Using the spin of an open shell in a 2-RDM bound: 7 electrons in 6 orbitals of the radical cation of hydrazine

H₄N₂⁺, the radical cation of hydrazine (SMILES NN, with its heavy atoms numbered from the left). Bond lengths in Å: N1–N2 1.32; N1–H4 1.01. We keep 7 electrons in 6 localized ROHF/6-31G* orbitals of the doublet, and freeze the other 10. Filled in the mean field: 1 = σ(N1–N2), 2 = σ(N1–H4), 3 = π(N1–N2). Half filled: 4 = π*(N1–N2). Empty: 5 = σ*(N1–H4), 6 = σ*(N1–N2).

H = Σ h_pq E_pq + ½ Σ (pq|rs)(E_pq E_rs − δ_qr E_ps), where E_pq = a_p†a_q + b_p†b_q, and a and b annihilate up and down electrons. Our bounds are for this finite model, defined by these rounded integrals, with h_pq = h_qp, (pq|rs) = (qp|rs) = (rs|pq) and all others zero. Repulsion integrals under 8 were replaced by their mean field. All energies are in millihartree.
h11 = −4705, h22 = −4168, h33 = −3715, h44 = −3428, h55 = −2888, h66 = −3538, h12 = −217, h15 = −24, h16 = −222, h25 = −539, h26 = −106, h34 = −264, h56 = −57
(11|11) = 826, (11|22) = 476, (11|33) = 577, (11|44) = 540, (11|55) = 427, (11|66) = 751, (22|22) = 797, (22|33) = 438, (22|44) = 448, (22|55) = 685, (22|66) = 494, (33|33) = 521, (33|44) = 511, (33|55) = 388, (33|66) = 568, (44|44) = 518, (44|55) = 396, (44|66) = 555, (55|55) = 672, (55|66) = 442, (66|66) = 745
(12|12) = 19, (13|13) = 60, (14|14) = 20, (15|15) = 16, (16|16) = 188, (23|23) = 26, (24|24) = 33, (25|25) = 165, (26|26) = 28, (34|34) = 172, (35|35) = 11, (36|36) = 31, (45|45) = 14, (46|46) = 33, (56|56) = 21
(11|12) = 24, (11|15) = −12, (11|25) = 115, (11|26) = 41, (22|12) = 15, (22|15) = 26, (22|16) = 121, (22|25) = 69, (22|34) = 146, (33|12) = 14, (33|25) = 91, (33|26) = 20, (44|12) = 9, (44|25) = 94, (44|26) = 13, (55|15) = 22, (55|16) = 104, (55|26) = −8, (55|34) = 120, (66|12) = 16, (66|15) = −13, (66|25) = 125, (66|26) = 29, (66|56) = −8
(12|15) = 12, (12|16) = 14, (12|25) = 15, (12|26) = 19, (12|56) = 14, (13|23) = 15, (13|24) = 18, (13|45) = 9, (13|46) = 40, (14|23) = 8, (14|36) = 25, (15|25) = −10, (15|26) = 12, (15|56) = 16, (16|25) = 52, (16|34) = 136, (16|56) = −11, (23|24) = 29, (23|35) = 14, (23|36) = 9, (23|45) = 16, (23|46) = 9, (24|35) = 16, (24|45) = 18, (24|46) = 11, (25|34) = 49, (25|56) = −12, (26|34) = −12, (26|56) = 19, (34|56) = −12, (35|45) = 12

How cheaply can we narrow the window on the energy E of the lowest doublet, and how much comes from its spin alone? The variational 2-RDM (two-electron reduced density matrix) lower bound, or bootstrap, is a semidefinite program. Its unknowns are the one- and two-body moments (expectation values), and it minimizes ⟨H⟩ under conditions that the true state meets. The moments that it finds, the minimizer, need not be those of any state. They can be taken real, and averaged over spin rotations and the changes of orbitals' signs that leave H unchanged. For an open shell, averaging over rotations makes the program smaller but the bound weaker. We start with the sum rules ⟨N⟩ = 7, ⟨E_pq N⟩ = 7⟨E_pq⟩ and ⟨S²⟩ = ¾, and with ⟨O†O⟩ ≥ 0 for every O that removes two electrons (the P condition), adds two (Q) or moves one (G). Our plan from the start is to take the state with Sz = S in place of the average over rotations. In the first step we compare that with some cheap conditions, and then we set a target for the gap. At each later step we try further conditions, going on to larger ones, up to a limit, if none gains much. We shortlist them by their results, and from that list keep the cheapest that meets the target, or else the cheapest that gains at least half as much as the best.

For orbital 1, say, α1 = a1†a1, β1 = b1†b1, α1′ = 1 − α1, n1 = E11, m1 = 2 − n1, S1 is its spin, and z1, s1 and d1 project on zero, single and double occupation. A configuration lists the number of electrons in each orbital. The upper bound comes from a trial state, here the lowest doublet eigenvector, at −17985.69. Its main configurations, with their weights rounded down, are 222100 97.3%, 121201 1.0%, 202120 0.66%, 022102 0.49%, 211210 0.10%, 112111 0.09%. Numbers are computed in floating point unless they are called proved. Proved bounds are rounded outwards. Unproved energies and gains can be off by 1 in their last digit, as we round them so that they add up. Working uses the printed numbers, an expectation value given without working uses the unrounded moments, and a 0 may be a small number rounded.

Step 1. P, Q and G give −17992.80, which leaves a gap of 7.11. We show a few of the moments, rounded, in units of 10⁻⁴. We mostly pick ones that differ a lot from the trial state's, or that a test below depends on.
moment | meaning | trial state | minimizer
d6 | σ*(N1–N2) doubly occupied | 56 | 82
m2n6 | holes in σ(N1–H4) times electrons in σ*(N1–N2) | 25 | 132
n5n6 | electrons in σ*(N1–H4) times electrons in σ*(N1–N2) | 14 | 172
S1·S4 | spin correlation of σ(N1–N2) and π*(N1–N2) | 0 | 34
S2·S4 | spin correlation of σ(N1–H4) and π*(N1–N2) | −2 | 10
S3·S6 | spin correlation of π(N1–N2) and σ*(N1–N2) | 19 | 34
E41E63 | electrons from σ(N1–N2) to π*(N1–N2) and from π(N1–N2) to σ*(N1–N2) | 396 | 129
Against the trial state, the minimizer changes the terms of H that move no electrons by +8.1. Among the others, it saves most on moving two electrons from σ(N1–N2) and π(N1–N2) to π*(N1–N2) and σ*(N1–N2) (−3.8), then a pair from σ(N1–H4) to σ*(N1–H4) (−2.6), then a pair from σ(N1–N2) to σ*(N1–N2) (−1.8).

In this step we search separately for inequalities that involve the total spin, and reserve up to two numbered tests for them, even if other kinds of test promise more. To find the other numbered tests, we scan thousands of simple inequalities and equations at the minimizer, and pick a few that it breaks, favouring short ones with a large estimated gain. For contrast, we sometimes add one that it meets.

(1) Let T = S4 + S5, the spin of π*(N1–N2) and σ*(N1–H4), and R = S − T. They must couple to spin ½, so T·S = ½(S² + T² − R²) is 0 if T² = 0, and otherwise has these ranges: T² = ¾, −¼ to ¾; T² = 2, −½ to 1. So T² − T·S ≥ 0.
⟨T·R⟩ = ⟨S1·S4 + S2·S4 + S3·S4 + S4·S6 + S1·S5 + S2·S5 + S3·S5 + S5·S6⟩ = 34 + 10 + (−6) + (−22) + 10 + (−5) + 9 + (−11) = 19
With T·S = T² + T·R, ⟨T² − T·S⟩ = ⟨−T·R⟩ = −19, which is impossible. The trial state gives 11.5. Mixing in 19/30.5 ≈ 62% of the trial state would repair it, so alone it can close at most that much of the gap.

(2) W = S1·S6 − S3·S6 vanishes unless σ*(N1–N2) has an unpaired electron. If only orbital 1 has one too, W ≥ −¾, and if only 3 has, W ≥ −¼. If both have, W is 0 in the quartet and ±½√3 in the doublets. So, rounding down, W ≥ −⅞ s6.
⟨⅞ s6 + S1·S6 − S3·S6⟩ = ⅞(101) + (−81) − 34 ≈ −26.6, which is impossible. The trial state gives 8.7. So alone it can close at most 26.6/35.3 ≈ 75% of the gap.

(3) An odd number of electrons in σ(N1–N2), σ(N1–H4) and σ*(N1–N2) leaves a net spin. With Y = m1 + m2 − n6 − 1 and T = S1 + S2 + S6, Y + 2Tz is odd, so its square is at least 1, and averaging over rotations gives 3Y² + 4T² ≥ 3.
⟨Y²⟩ = ⟨1 − m1 − m2 + 3 n6 + 2 z1 + 2 z2 + 2 d6 + 2 m1m2 − 2 m1n6 − 2 m2n6⟩ = 10000 − 244 − 201 + 3(265) + 2(58) + 2(93) + 2(82) + 2(37) − 2(379) − 2(132) = 9868
⟨T²⟩ = ⟨¾ s1 + ¾ s2 + ¾ s6 + 2 S1·S2 + 2 S1·S6 + 2 S2·S6⟩ = ¾(127) + ¾(15) + ¾(101) + 2(−8) + 2(−81) + 2(4) = 12.25
⟨3Y² + 4T² − 3⟩ = 3(9868) + 4(12.25) − 30000 = −347, which is impossible. The trial state gives 169.

Erdahl's T1 condition is ⟨O†O + OO†⟩ ≥ 0 for any sum O of products of three annihilators. The three-body terms cancel. T2 is like T1, but for products of a creator followed by two annihilators. Three sets in braces give the orbitals for each of O's three factors. We can ask that a few orbitals have a positive reduced density matrix, with only the electron numbers and spins that the other orbitals can complete. Its higher moments are new unknowns, shared with any other condition on those orbitals. Three-positivity is ⟨O†O⟩ ≥ 0 for every O with terms of degree one and three, with the three-body moments as new unknowns.
A condition's cost is its number of Lagrange multipliers: one for an equation or inequality, and r(r + 1)/2 for each spin block with r rows, which makes 2034 for P, Q and G. Its least eigenvalue is that of its matrix at the current minimizer, in the moments' units, with a row for each distinct product of operators. Its gain is the rise in the bound when we add it and solve again. A density matrix has a row for each allowed state. Higher moments are chosen to make the least eigenvalue as large as possible, even where kept conditions share them.
Instead of averaging over rotations, we can take the member |ψ⟩ of the multiplet with Sz = S. Its up and down moments are then separate unknowns, the sum rules say that N↑ − 4, N↓ − 3 and S₊ = Σ a_p†b_p annihilate it, and each block has one change in Sz instead of one spin.
To search for good orbitals for a type of condition, we estimate the gains of many choices, solve with up to three of the most promising, and list the best. Other candidates may just take the orbitals of a numbered test. In all we solve with 14 conditions, and list 10.
condition | cost | least eigenvalue | gain
(2) alone | 1 | – | 0.26
(1) alone | 1 | – | 0.06
(1) for every choice of orbitals | 15 | – | 0.08
(3) for every choice of orbitals | 20 | – | 0.23
density matrix of {1,2,6} | 104 | −1.3 | 0.61
T2 on {2,4,5}†{1,5}{2,6} | 378 | −25 | 1.09
T1 on {1,2}{2,4,5}{2,3,5,6} | 735 | −32 | 2.15
density matrix of {1,2,5,6} | 846 | −1.2 | 3.47
three-positivity on {2,5,6} | 1094 | −18 | 0.87
P, Q and G for Sz = S | 5772 | – | 4.46
Taking Sz = S gains most in this table, but we put a low cap on the others' cost. Adding all of T1 instead would gain 4.84 at a cost of 2695. As planned, we take Sz = S from now on, and the gap falls to 2.65. We set a target of 0.5.

Step 2. The unit is now 10⁻⁵.
moment | meaning | trial state | minimizer
z1 | σ(N1–N2) empty | 511 | 562
n5n6 | electrons in σ*(N1–H4) times electrons in σ*(N1–N2) | 141 | 1080
α3 − β3 | spin density of π(N1–N2) | 1081 | 1196
α4 − β4 | spin density of π*(N1–N2) | 98659 | 98499
E61E43 | electrons from σ(N1–N2) to σ*(N1–N2) and from π(N1–N2) to π*(N1–N2) | −13890 | −14389

The negative eigenvalues of the whole T1 matrix, over spin orbitals, add up to −3800 in those units, with most weight on products of the orbitals 256 (9%), 245 (9%), 126 (7%) and 235 (6%). Those of T2 add up to −20406, led by 2†25 (3%), 1†25 (3%), 6†25 (3%) and 2†26 (3%).

(4) In a doublet, the spins of σ(N1–N2) and σ*(N1–N2) are correlated equally along every axis, since 3 S1z S6z − S1·S6 has spin 2, which can't couple ½ to ½.
⟨3 S1z S6z − S1·S6⟩ = ⟨−½ α1′α6 + ½ β1′α6 + ½ α1′β6 + a1†b6†b1a6 − ½ β1′β6⟩ = −½(1282) + ½(623) + ½(574) + 531 − ½(1011) = −17, which is impossible.

(5) This tests the amplitude for moving two electrons from σ(N1–N2) and π*(N1–N2) to π(N1–N2) and σ*(N1–N2) with the T2 operators u = a1†b1b6, v = a1†b3b4 and w = a3†b1b4, writing (u,v) for ⟨u†v + vu†⟩.
(u,u) = ⟨α1′β1β6 + α1β1′β6′⟩ = ⟨β1′ − α1′β1′ + α1′β6 − β1′β6⟩ = 1029 − 562 + 574 − 1011 = 30
(v,v) = ⟨α1′β3β4 + α1β3′β4′⟩ = ⟨β3′ − α1′β3′ + α1′β4 − β3′β4⟩ = 1346 − 710 + 704 − 1309 = 31
(w,w) = ⟨β1α3′β4 + β1′α3β4′⟩ = ⟨β1′ − β1′α3′ − β1′β4 + α3′β4⟩ = 1029 − 60 − 476 + 89 = 582
(u,v) = ⟨b1†b6†b4b3⟩ = −16
(u,w) = ⟨−a3†b6†b4a1⟩ = 190
(v,w) = ⟨−a3†b3†b1a1⟩ = −180
For O = 4u − 3v − 2w, (O,O) = 16(30) + 9(31) + 4(582) − 24(−16) − 16(190) + 12(−180) = −1729, which is impossible. The trial state gives 566.

Braces limit O to some orbitals. Spin-resolved P, Q and G count only the part of O|ψ⟩ whose spin equals its Sz = M ≥ 0. With O′ = [S₊, O] and O″ = [S₊, O′], its squared norm is ⟨O†O⟩ − ⟨O′†O′⟩/(2M + 2) + ⟨O″†O″⟩/(2(2M + 2)(2M + 3)). The quadrupole sum rules say that all two-body operators of spin 2 have zero expectation in a doublet. The Brillouin conditions are ⟨[H, E_pq]⟩ = 0, which holds in any eigenstate.
We solve with 15 conditions, and list 12.
condition | cost | least eigenvalue | gain
(5) with any coefficients | 6 | −60 | 0.06
Brillouin conditions | 15 | – | 0.00
T2 on {1,5} | 116 | −13 | 0.00
quadrupole sum rules | 120 | – | 0.16
T1 on {2,5}{5,6}{1,5,6} | 326 | −123 | 0.41
T1 on {1,2,5,6} | 620 | −151 | 0.59
T2 on {1,3}†{1,3}{4,6} | 672 | −64 | 0.07
spin-resolved P | 786 | −42 | 0.02
spin-resolved Q | 786 | −62 | 0.11
density matrices of {1,2,5}, {1,2,6}, {1,5,6} and {2,5,6} | 872 | – | 0.77
T2 on {1,2}†{5,6}{1,2,5} | 1166 | −159 | 0.37
spin-resolved G | 3294 | −108 | 0.33
Nothing comes from the Brillouin conditions, since P, Q and G are the same in any orbitals, so that no rotation of the minimizer can lower its energy. We keep T1 on {2,5}{5,6}{1,5,6}, and the gap falls to 2.24.

Step 3. The unit is now 10⁻⁴.
moment | meaning | trial state | minimizer
m1m3 | holes in σ(N1–N2) times holes in π(N1–N2) | 105 | 127
n5n6 | electrons in σ*(N1–H4) times electrons in σ*(N1–N2) | 14 | 83
α3 − β3 | spin density of π(N1–N2) | 108 | 117
α4 − β4 | spin density of π*(N1–N2) | 9866 | 9845
E61E43 | electrons from σ(N1–N2) to σ*(N1–N2) and from π(N1–N2) to π*(N1–N2) | −1389 | −1428

The negative eigenvalues of T1 add up to −276, led by 235 (8%), 245 (8%), 146 (7%) and 136 (6%). Those of T2 add up to −1593, led by 6†25 (4%), 6†16 (3%), 2†25 (3%) and 5†25 (2%).

(6) This tests the amplitude for moving two electrons from σ(N1–N2) and π*(N1–N2) to π(N1–N2) and σ*(N1–N2) with the T2 operators u = a1†b1b6, v = a1†b3b4, w = a3†b1b4 and x = a1†b2b5.
(u,u) = ⟨α1′β1β6 + α1β1′β6′⟩ = ⟨β1′ − α1′β1′ + α1′β6 − β1′β6⟩ = 5
(v,v) = ⟨α1′β3β4 + α1β3′β4′⟩ = ⟨β3′ − α1′β3′ + α1′β4 − β3′β4⟩ = 6
(w,w) = ⟨β1α3′β4 + β1′α3β4′⟩ = ⟨β1′ − β1′α3′ − β1′β4 + α3′β4⟩ = 57
(x,x) = ⟨α1′β2β5 + α1β2′β5′⟩ = ⟨β2′ − α1′β2′ + α1′β5 − β2′β5⟩ = 12
(u,v) = ⟨b1†b6†b4b3⟩ = −3
(u,w) = ⟨−a3†b6†b4a1⟩ = 20
(u,x) = ⟨b1†b6†b5b2⟩ = −3
(v,w) = ⟨−a3†b3†b1a1⟩ = −20
(v,x) = ⟨b2†b5†b4b3⟩ = −1
(w,x) = 0
For O = 7u − 6v − 4w + x, (O,O) = 49(5) + 36(6) + 16(57) + 12 − 84(−3) − 56(20) + 14(−3) + 48(−20) − 12(−1) − 8(0) = −473, which is impossible. The trial state gives 235. So alone it can close at most 473/708 ≈ 67% of the gap.

(7) In a doublet, the spins of σ(N1–N2) and π(N1–N2) are correlated equally along every axis, since S1·S3 − 3 S1z S3z has spin 2, which can't couple ½ to ½.
⟨S1·S3 − 3 S1z S3z⟩ = ⟨−½ α1′α3′ + ½ β1′α3′ + ½ α1′β3′ − a1†b3†b1a3 − ½ β1′β3′⟩ = −½(1) + ½(7) + ½(70) − 19 − ½(48) = −5, which is impossible.

T2′ extends T2 by letting each of its two squares add its own single annihilators, on any of the same orbitals, to O.
We solve with 14 conditions, and list 10.
condition | cost | least eigenvalue | gain
(6) alone | 1 | – | 0.06
quadrupole sum rules | 120 | – | 0.15
density matrix of {2,5,6} | 218 | – | 0.35
T2′ on {1,3}†{4}{1,3} | 362 | −2.3 | 0.01
spin-resolved P | 786 | −3.0 | 0.02
spin-resolved Q | 786 | −4.7 | 0.09
density matrices of {1,2,5}, {1,2,6}, {1,5,6} and {2,5,6} | 872 | – | 0.59
T1 on {2,5}{3,4}{1,2,6} | 1166 | −9.4 | 0.38
T2 on {1,5,6}†{2,5}{1,2,5} | 1212 | −6.6 | 0.18
spin-resolved G | 3294 | −6.7 | 0.22
We keep the density matrix of {2,5,6}, and the gap falls to 1.89.

Step 4. The unit is now 10⁻⁵.
moment | meaning | trial state | minimizer
d6 | σ*(N1–N2) doubly occupied | 563 | 627
m3n5 | holes in π(N1–N2) times electrons in σ*(N1–H4) | 159 | 620
α3 − β3 | spin density of π(N1–N2) | 1081 | 1162
α4 − β4 | spin density of π*(N1–N2) | 98659 | 98494
E61E43 | electrons from σ(N1–N2) to σ*(N1–N2) and from π(N1–N2) to π*(N1–N2) | −13890 | −14368
Against the trial state, the minimizer changes the terms of H that move no electrons by +3.50. Among the others, it saves most on moving two electrons from σ(N1–N2) and π(N1–N2) to π*(N1–N2) and σ*(N1–N2) (−1.35), then two electrons from σ(N1–N2) and σ(N1–H4) to σ*(N1–H4) and σ*(N1–N2) (−0.89), then a pair from σ(N1–N2) to σ*(N1–N2) (−0.85).

The negative eigenvalues of T1 add up to −2100, led by 245 (8%), 136 (7%), 235 (7%) and 146 (7%). Those of T2 add up to −12629, led by 6†16 (3%), 2†25 (3%), 1†35 (2%) and 5†25 (2%).

(8) In a doublet, the spins of σ(N1–N2) and π*(N1–N2) are correlated equally along every axis, since 3 S1z S4z − S1·S4 has spin 2, which can't couple ½ to ½.
⟨3 S1z S4z − S1·S4⟩ = ⟨−½ α1′α4 + ½ β1′α4 + ½ α1′β4 + a1†b4†b1a4 − ½ β1′β4⟩ = −½(1251) + ½(1004) + ½(699) + (−16) − ½(490) = −35, which is impossible.

(9) The spin of σ(N1–N2) can couple to σ*(N1–H4) only while that holds one electron, and S1·S5 is −¾ in a singlet and ¼ in a triplet. So S1·S5 ≤ ¼ s5.
⟨¼ s5 − S1·S5⟩ = ¼(315) − 61 = 17.75, so it holds. The trial state gives 53.

(10) This tests the amplitude for moving two electrons from σ(N1–N2) and σ*(N1–H4) to σ(N1–H4) and σ*(N1–N2) with the T2 operators u = a6†b1b6, v = a3†b1b3, w = a1†b1b2 and x = a5†b2b6.
(u,u) = ⟨β1α6′β6 + β1′α6β6′⟩ = ⟨β6 + β1′α6 − β1′β6 − α6β6⟩ = 41
(v,v) = ⟨β1α3′β3 + β1′α3β3′⟩ = ⟨α3′ − β1′α3′ + β1′β3′ − α3′β3′⟩ = 436
(w,w) = ⟨α1′β1β2 + α1β1′β2′⟩ = ⟨α1′ − α1′β1′ − α1′β2′ + β1′β2′⟩ = 713
(x,x) = ⟨β2α5′β6 + β2′α5β6′⟩ = ⟨β6 + β2′α5 − β2′β6 − α5β6⟩ = 1581
(u,v) = ⟨−a3†b6†b3a6⟩ = 150
(u,w) = ⟨−a6†b2†b6a1⟩ = 134
(u,x) = ⟨−a6†b2†b1a5⟩ = 177
(v,w) = ⟨−a3†b2†b3a1⟩ = 49
(v,x) = 0
(w,x) = ⟨a1†b6†b1a5⟩ = −12
For O = 7u − 2v − w − x, (O,O) = 49(41) + 4(436) + 713 + 1581 − 28(150) − 14(134) − 14(177) + 4(49) + 4(0) + 2(−12) = −2335, which is impossible. The trial state gives 694. So alone it can close at most 2335/3029 ≈ 77% of the gap.

We solve with 30 conditions, and list 12. From a long list like this one we also drop some at random, but never the best of all.
condition | cost | least eigenvalue | gain
(10) alone | 1 | – | 0.08
(10) with any coefficients | 10 | −45 | 0.09
quadrupole sum rules | 120 | – | 0.14
spin-resolved P | 786 | −25 | 0.01
spin-resolved Q | 786 | −42 | 0.09
density matrices of {1,2,5}, {1,2,6}, {1,5,6} and {2,5,6} | 872 | – | 0.24
T1 on {1,2,3,4,6} | 2660 | −77 | 0.42
T1 on {1,2,3,5,6} | 2660 | −64 | 0.32
spin-resolved G | 3294 | −75 | 0.26
T2 on {2,3,4,5}†{2,4,5}{3,4,5} | 7080 | −95 | 0.13
all of T1 | 8610 | −127 | 1.19
T2 on {1,2,3,4,5,6}†{1,3,4,6}{1,3,4,6} | 18888 | −96 | 0.40
We keep all of T1, and the gap falls to 0.70.

Step 5.
moment | meaning | trial state | minimizer
m3 | holes in π(N1–N2) | 1302 | 1403
m3n5 | holes in π(N1–N2) times electrons in σ*(N1–H4) | 159 | 273
α3 − β3 | spin density of π(N1–N2) | 1081 | 1157
α4 − β4 | spin density of π*(N1–N2) | 98659 | 98575
E61E43 | electrons from σ(N1–N2) to σ*(N1–N2) and from π(N1–N2) to π*(N1–N2) | −13890 | −14209

The negative eigenvalues of T2 add up to −1349, led by 6†16 (5%), 1†16 (5%), 2†25 (4%) and 3†16 (3%).

(11) In a doublet, the spins of π(N1–N2) and π*(N1–N2) are correlated equally along every axis, since S3·S4 − 3 S3z S4z has spin 2, which can't couple ½ to ½.
⟨S3·S4 − 3 S3z S4z⟩ = ⟨½ α3′α4 − ½ β3′α4 − ½ α3′β4 − a3†b4†b3a4 + ½ β3′β4⟩ = ½(109) − ½(1269) − ½(72) − 0 + ½(1209) = −11.5, which is impossible.

We solve with 12 conditions, and list 11.
condition | cost | least eigenvalue | gain
quadrupole sum rules | 120 | – | 0.05
density matrices of all pairs | 390 | – | 0.00
spin-resolved Q | 786 | −16 | 0.02
spin-resolved P | 786 | −0.12 | 0.00
density matrices of {1,2,3}, {1,2,4}, {1,2,5} and {3,4,6} | 872 | – | 0.01
spin-resolved G | 3294 | −7.4 | 0.03
T2 on {1,2,6}†{1,2,5,6}{1,2,5,6} | 4764 | −14 | 0.02
T2 on {1,2,5,6} | 8432 | −18 | 0.03
T2′ on {1,2,3,4,6}†{1,6}{1,2,3,4,6} | 17010 | −16 | 0.04
T2 on {1,2,3,4,5,6}†{1,2,3,6}{1,2,3,4,6} | 45480 | −25 | 0.17
T2′ on {1,2,3,4,5,6}†{1,2,3,4}{1,2,4,6} | 47970 | −63 | 0.40
We keep T2′ on {1,2,3,4,5,6}†{1,2,3,4}{1,2,4,6}, and the gap falls to 0.30.

That meets the target. All three spin-resolved conditions and the quadrupole sum rules, in place of our additions, would leave 2.14. Leaving out each addition in turn would lose 0.00, 0.00, 0.17 and 0.40. So all of T1, the costliest that the target can spare, could now be dropped, which would save 8610 and leave a gap of 0.47. For comparison, P, Q and G for Sz = S would leave 0.70 with all of T1 at a cost of 8610, or 0.04 with all of T2′ at a cost of 109632.

For the conditions that we kept, the Lagrange multipliers write H as a constant plus terms with nonnegative expectation values (a sum-of-squares certificate, too long to print). Rounding them and the trial state, checking in exact arithmetic and rounding the result outwards proves −17986.00 ≤ E ≤ −17985.69.
Evaluating the certificate in the trial state shows where the remaining gap is, rounded so as to add up: 0.03 in Q, 0.07 in G, 0.06 in all of T1 and 0.14 in T2′ on {1,2,3,4,5,6}†{1,2,3,4}{1,2,4,6}. The other conditions have under 0.01 each.